Bosons at fillings 1/2, 2 and 6 of graphene's N = 1 Landau level, with dipolar repulsion

Spinless bosons on the infinite plane are confined to graphene's N = 1 Landau level, with ν particles per flux quantum. Lengths are in magnetic lengths. Parallel dipoles stand side by side in a frozen Gaussian transverse state with oscillator length 0.5. The net contact term is tuned to zero, and the rest falls as 1/r³. The pair potential is v(r) = (4/√π) ∫₀^∞ s² exp(−s²r²) ds/(1 + 0.5s²)^(3/2). The level's form factor is F = 1 − (1/4)x, with x = k². We bound ε, the least interaction energy per particle less the uniform mean field, in this projected model.

Bounds are rounded outwards: lower ones and their terms down, and upper ones (the trial states' energies) up. Gaps and percentages come from the printed numbers.

The guiding centres Rⱼ have a structure factor s = ⟨|Σⱼ exp(ik·Rⱼ)|²⟩/N ≥ 0, averaged over angles and without the mean density's peak. Write x = k² and [f] = ∫s f exp(−x/2) dx. A particle has on average aₘ = 2ν − 2(−1)ᵐ + [Lₘ] ≥ 0 partners of relative angular momentum m, with Laguerre's Lₘ(x). The statistics make aₘ = 0 for odd m. With U = (1 − (1/4)x)² v̂/(4π), ε = ε₀ + [U]/2, where ε₀ = −½∫U exp(−x/2) dx = −0.2362, rounded down. Since s ≥ 0, any W ≤ U has [W] ≤ [U]. A certificate is a W whose moment the constraints bound from below. Interval arithmetic proves each inequality for all x > 0.

ν = 1/2.
W = 0.0114L₀ − 0.0023L₁ − 0.0062L₃ + 0.0024L₅ + 0.0017L₆ + 0.0008L₇ = 0.0078 − 0.0069x + 0.0477x²/2 − 0.0798x³/6 + 0.0655x⁴/24 − 0.0294x⁵/120 + 0.0073x⁶/720 − 0.0008x⁷/5040 ≤ U

x | 0.5 | 1 | 2 | 3.6 | 7 | 11.1 | 19
U | 0.4024 | 0.2521 | 0.0906 | 0.0029 | 0.1170 | 0.5013 | 1.566
W | 0.0088 | 0.0139 | 0.0195 | 0.0026 | 0.0634 | 0.4955 | 1.394

So [W] = 0.0368 − 0.0156ν + 0.0114a₀ + 0.0017a₆, and ε ≥ −0.2362 + 0.0145 = −0.2217.

ν = 2.
W = −0.00593L₁ − 0.00578L₃ + 0.00192L₅ + 0.00131L₆ + 0.00055L₇ = −0.00793 + 0.00196x + 0.03306x²/2 − 0.05887x³/6 + 0.0485x⁴/24 − 0.02133x⁵/120 + 0.00516x⁶/720 − 0.00055x⁷/5040 ≤ U

x | 0.5 | 1 | 2 | 3.8 | 7 | 11.9 | 19.4
U | 0.4024 | 0.2521 | 0.0906 | 0.0007 | 0.1170 | 0.5942 | 1.627
W | −0.0039 | 0.0026 | 0.0107 | 0.0007 | 0.0682 | 0.5930 | 1.605

So [W] = 0.0211 + 0.01586ν + 0.00131a₆, and ε ≥ −0.2362 + 0.0264 = −0.2098.

ν = 6.
W = −0.0038L₁ − 0.0046L₃ + 0.001L₅ = −0.0074 + 0.0126x − 0.0038x²/2 − 0.0054x³/6 + 0.005x⁴/24 − 0.001x⁵/120 ≤ U

x | 0.5 | 1 | 2 | 3.9 | 7 | 10 | 13.6
U | 0.4024 | 0.2521 | 0.0906 | 0.0002 | 0.1170 | 0.3816 | 0.8054
W | −0.0017 | 0.0026 | 0.0061 | 0.0001 | 0.0392 | 0.2786 | 0.7986

So [W] = 0.0148 + 0.0148ν, and ε ≥ −0.2362 + 0.0518 = −0.1844.

From above, a condensate with one vortex in each cell of area 2π has ε = νΣU(G²) exp(−G²/2), over nonzero reciprocal vectors. The triangular lattice's first shells, of six each, have G² = 4π/√3 times 1, 3 and 4, where U = 0.1351, 1.993 and 3.188. The table sums all shells, unrounded, and its rectangular lattice is the best of 93 shapes tried.

State | ν = 1/2 | ν = 2 | ν = 6
triangular vortex lattice | 0.011 | 0.044 | 0.131
square vortex lattice | 0.009 | 0.035 | 0.105
rectangular vortex lattice, sides 1 : √2.75 | 0.005 | 0.018 | 0.054

Optimized lower bounds follow, first from the pair constraints up to a given m, and last with one group of them left out.

Constraints | ν = 1/2 | ν = 2 | ν = 6 | Time
s ≥ 0 alone | −0.237 | −0.237 | −0.237 | –
m ≤ 1 | −0.237 | −0.237 | −0.237 | 0.02 s
m ≤ 3 | −0.237 | −0.237 | −0.237 | 0.03 s
m ≤ 5 | −0.225 | −0.214 | −0.184 | 0.04 s
m ≤ 7 | −0.222 | −0.210 | −0.178 | 0.05 s
m ≤ 11 | −0.220 | −0.210 | −0.177 | 0.08 s
m ≤ 15 | −0.220 | −0.210 | −0.177 | 0.09 s
m ≤ 19 | −0.220 | −0.210 | −0.177 | 0.1 s
m ≤ 19 without the statistics' zeros | −0.235 | −0.237 | −0.237 | –
m ≤ 19 without aₘ ≥ 0 | −0.225 | −0.214 | −0.183 | –

With gaps relative to |ε₀|:
At ν = 1/2, −0.220 ≤ ε ≤ 0.005 (95%).
At ν = 2, −0.2098 ≤ ε ≤ 0.018 (96%).
At ν = 6, −0.177 ≤ ε ≤ 0.054 (98%).

The first amplitudes at the relaxations' optima are uncertified, and 0 means under 0.0005.

m | 0 | 2 | 4 | 6
pseudopotential Vₘ | 0.340 | 0.0930 | 0.0227 | 0.0108
ν = 1/2: aₘ with pair constraints | 0 | 1.58 | 5.18 | 0
in the best trial state | 1.32 | 1.89 | 3.33 | 0.34
ν = 2: aₘ with pair constraints | 3.90 | 7.34 | 15.69 | 0
in the best trial state | 5.26 | 7.56 | 13.33 | 1.35
ν = 6: aₘ with pair constraints | 14.47 | 22.07 | 43.84 | 0
in the best trial state | 15.79 | 22.67 | 39.99 | 4.04